One electron on the bare nuclei of C₃H₆O₂ (SMILES CO/C=C/O)

The 11 nuclei of C₃H₆O₂ are fixed by this idealized Z-matrix, in bohr and degrees:
C1
O2 C1 2.7
C3 O2 2.6 C1 117
C4 C3 2.55 O2 129 C1 0
O5 C4 2.6 C3 124 O2 180
H6 C1 2.05 O2 108 C3 180
H7 C1 2.05 O2 111 C3 −60
H8 C1 2.05 O2 111 C3 60
H9 C3 2.05 O2 108 C1 180
H10 C4 2.05 C3 125 O2 0
H11 O5 1.85 C4 109 C3 0
One nonrelativistic electron in ℝ³ has H = −½Δ − Σ Zᵢ/rᵢ in atomic units. We enclose the deepest levels of this ion, C₃H₆O₂³⁹⁺.

Bounds are rounded outwards (lower ones down, upper ones up). Percentages come from the printed numbers.

Near a nucleus Z, the other 10 attract by Φ + U₁ + U₂ + …, where the multipole Uₗ has the angular mean square (Mₗrˡ)²/(2l+1), so M₁ is the field. Its 1s level should be near e = −Z²/2 − Φ. Distances are shown rounded, but all sums use them unrounded.
C1: Φ = 8/2.7 + 6/4.52 + 6/5.45 + 8/8.05 + 3×1/2.05 + 1/6.23 + 1/5.11 + 1/8.81 ≈ 8.319, so e ≈ −26.319. The fields, 1.1 from O2, 0.29 from C3, 0.24 from H6, 0.24 from H7 and 6 more, combine to M₁ = 1.40; M₂ = 0.345 and M₃ = 0.246.
O2: Φ = 6/2.7 + 6/2.6 + 6/4.65 + 8/7.02 + 1/3.86 + 2×1/3.93 + 1/3.78 + 1/5.37 + 1/7.24 ≈ 8.317, so e ≈ −40.317. The fields, 0.89 from C3, 0.82 from C1, 0.28 from C4, 0.16 from O5 and 6 more, combine to M₁ = 1.40; M₂ = 0.478 and M₃ = 0.218.
C3: Φ = 6/4.52 + 8/2.6 + 6/2.55 + 8/4.55 + 1/6.21 + 2×1/5.09 + 1/2.05 + 1/4.09 + 1/4.64 ≈ 10.019, so e ≈ −28.019. The fields, 1.2 from O2, 0.92 from C4, 0.39 from O5, 0.29 from C1 and 6 more, combine to M₁ = 1.01; M₂ = 0.691 and M₃ = 0.292.
C4: Φ = 6/5.45 + 8/4.65 + 6/2.55 + 8/2.6 + 1/7.46 + 2×1/5.40 + 1/4.05 + 1/2.05 + 1/3.65 ≈ 9.766, so e ≈ −27.766. The fields, 1.2 from O5, 0.92 from C3, 0.37 from O2, 0.24 from H10 and 6 more, combine to M₁ = 0.816; M₂ = 0.671 and M₃ = 0.295.
O5: Φ = 6/8.05 + 8/7.02 + 6/4.55 + 6/2.6 + 1/10.1 + 2×1/7.88 + 1/5.14 + 1/3.84 + 1/1.85 ≈ 6.861, so e ≈ −38.861. The fields, 0.89 from C4, 0.29 from H11, 0.29 from C3, 0.16 from O2 and 6 more, combine to M₁ = 1.49; M₂ = 0.406 and M₃ = 0.190.

Cutting space into disjoint balls and their exterior, with Neumann conditions, lowers every level. For a nucleus alone in a ball of radius d, the slopes of hydrogen's regular s and p solutions at Zd give floors, in units of Z²: O (d = 0.7) has its first two levels above −0.503×64 and −0.181×64; C (d = 0.9) has its first two levels above −0.504×36 and −0.183×36; H (d = 0.6) has no level under −2.557. In O2's ball the others attract by at most Σ Z/(distance − 0.7) ≈ 6/2 + 6/1.9 + 6/3.95 + 8/6.32 + 1/3.16 + 2×1/3.23 + 1/3.08 + 1/4.67 + 1/6.54, which rounds up to 10.6. The exterior's potential is harmonic, so it is lowest on some ball's surface. For each ball, here are that attraction, the floors under its first two levels, and the floor under the potential on its surface.
ball | others | first | second | surface
C1 | 11.8 | −30.0 | −18.4 | −18.5
O2 | 10.6 | −42.8 | −22.2 | −22.1
C3 | 14.4 | −32.6 | −21.0 | −21.1
C4 | 14.0 | −32.2 | −20.6 | −20.7
O5 | 8.6 | −40.8 | −20.2 | −20.1
H11 (the worst H) | 12.6 | −15.2 | – | −14.3
So at most 5 levels lie under ρ = −22.2, set by O2's second level, and the ground energy is at least −42.8, against −800 for the united atom.

With that count, Temple's lower bound lies about σ²/(−22.2 − e) under the energy of a trial function with variance σ². A plain 1s has σ² ≈ M₁²/Z² + 9M₂²/2Z⁴ + 45M₃²/Z⁶. The factor 1 + Σ Uₗ(1/(lZ²) + r/((l+1)Z)), over l ≤ L, cancels those multipoles and gains about 9M₁²/4Z⁴ + 15M₂²/2Z⁶ + 525M₃²/8Z⁸.
C1: σ² ≈ 1.40²/36 + 0.345²/288 + 0.246²/1037 ≈ 0.055, and with every remainder bounded it is at most 0.056, costing 0.056/4.12 = 0.014. Polarizing gains 0.0034 + 1.9×10⁻⁵ + 2.4×10⁻⁶, and leaves σ² ≤ 0.00089, 0.00022, 0.00014 for L = 1, 2, 3.
O2: σ² ≈ 1.40²/64 + 0.478²/910 + 0.218²/5825 ≈ 0.031, and with every remainder bounded it is at most 0.031, costing 0.031/18.1 = 0.0017. Polarizing gains 0.0011 + 6.5×10⁻⁶ + 1.9×10⁻⁷, and leaves σ² ≤ 0.00028, 2.0×10⁻⁵, 9.0×10⁻⁶ for L = 1, 2, 3.
C3: σ² ≈ 1.01²/36 + 0.691²/288 + 0.292²/1037 ≈ 0.030, and with every remainder bounded it is at most 0.031, costing 0.031/5.82 = 0.0053. Polarizing gains 0.0018 + 7.7×10⁻⁵ + 3.3×10⁻⁶, and leaves σ² ≤ 0.0019, 0.00017, 4.6×10⁻⁵ for L = 1, 2, 3.
C4: σ² ≈ 0.816²/36 + 0.671²/288 + 0.295²/1037 ≈ 0.020, and with every remainder bounded it is at most 0.021, costing 0.021/5.57 = 0.0038. Polarizing gains 0.0012 + 7.2×10⁻⁵ + 3.4×10⁻⁶, and leaves σ² ≤ 0.0018, 0.00015, 2.9×10⁻⁵ for L = 1, 2, 3.
O5: σ² ≈ 1.49²/64 + 0.406²/910 + 0.190²/5825 ≈ 0.035, and with every remainder bounded it is at most 0.035, costing 0.035/16.7 = 0.0021. Polarizing gains 0.0012 + 4.7×10⁻⁶ + 1.4×10⁻⁷, and leaves σ² ≤ 0.00025, 2.1×10⁻⁵, 1.3×10⁻⁵ for L = 1, 2, 3.

Lehmann's method treats the 5 functions together: if (H−λ)(H−ρ) is negative on the span of m of them, m levels lie between λ and ρ. Terms between sites are bounded by Cauchy–Schwarz. This and Ritz's upper bounds take 0.6 s of interval arithmetic. The table has each level's enclosure without polarization, its widths before rounding as L grows, and the best enclosure.
level | near | L=0 | widths at L=1, 2, 3 | best | width/Φ
1 | O2 | [−40.3190, −40.3172] | 2×10⁻⁵, 1×10⁻⁶, 4×10⁻⁷ | [−40.3183677, −40.3183671] | 7×10⁻⁶%
2 | O5 | [−38.8635, −38.8613] | 1×10⁻⁵, 1×10⁻⁶, 7×10⁻⁷ | [−38.8625882, −38.8625874] | 1×10⁻⁵%
3 | C3 | [−28.0241, −28.0187] | 0.0003, 3×10⁻⁵, 1×10⁻⁵ | [−28.02063, −28.02060] | 0.0003%
4 | C4 | [−27.7694, −27.7657] | 0.0003, 3×10⁻⁵, 1×10⁻⁵ | [−27.76695, −27.76693] | 0.0002%
5 | C1 | [−26.333, −26.319] | 0.0002, 5×10⁻⁵, 3×10⁻⁵ | [−26.32292, −26.32288] | 0.0005%

The O levels spread over at least 1.45, from O2 up to O5. The C levels spread over at least 1.69, from C3 up to C1. To more digits C1's e is in [−26.3194408, −26.3194407], so level 5 lies between 0.00343 and 0.00348 below it. The balls' −42.8 was 6.2% too low.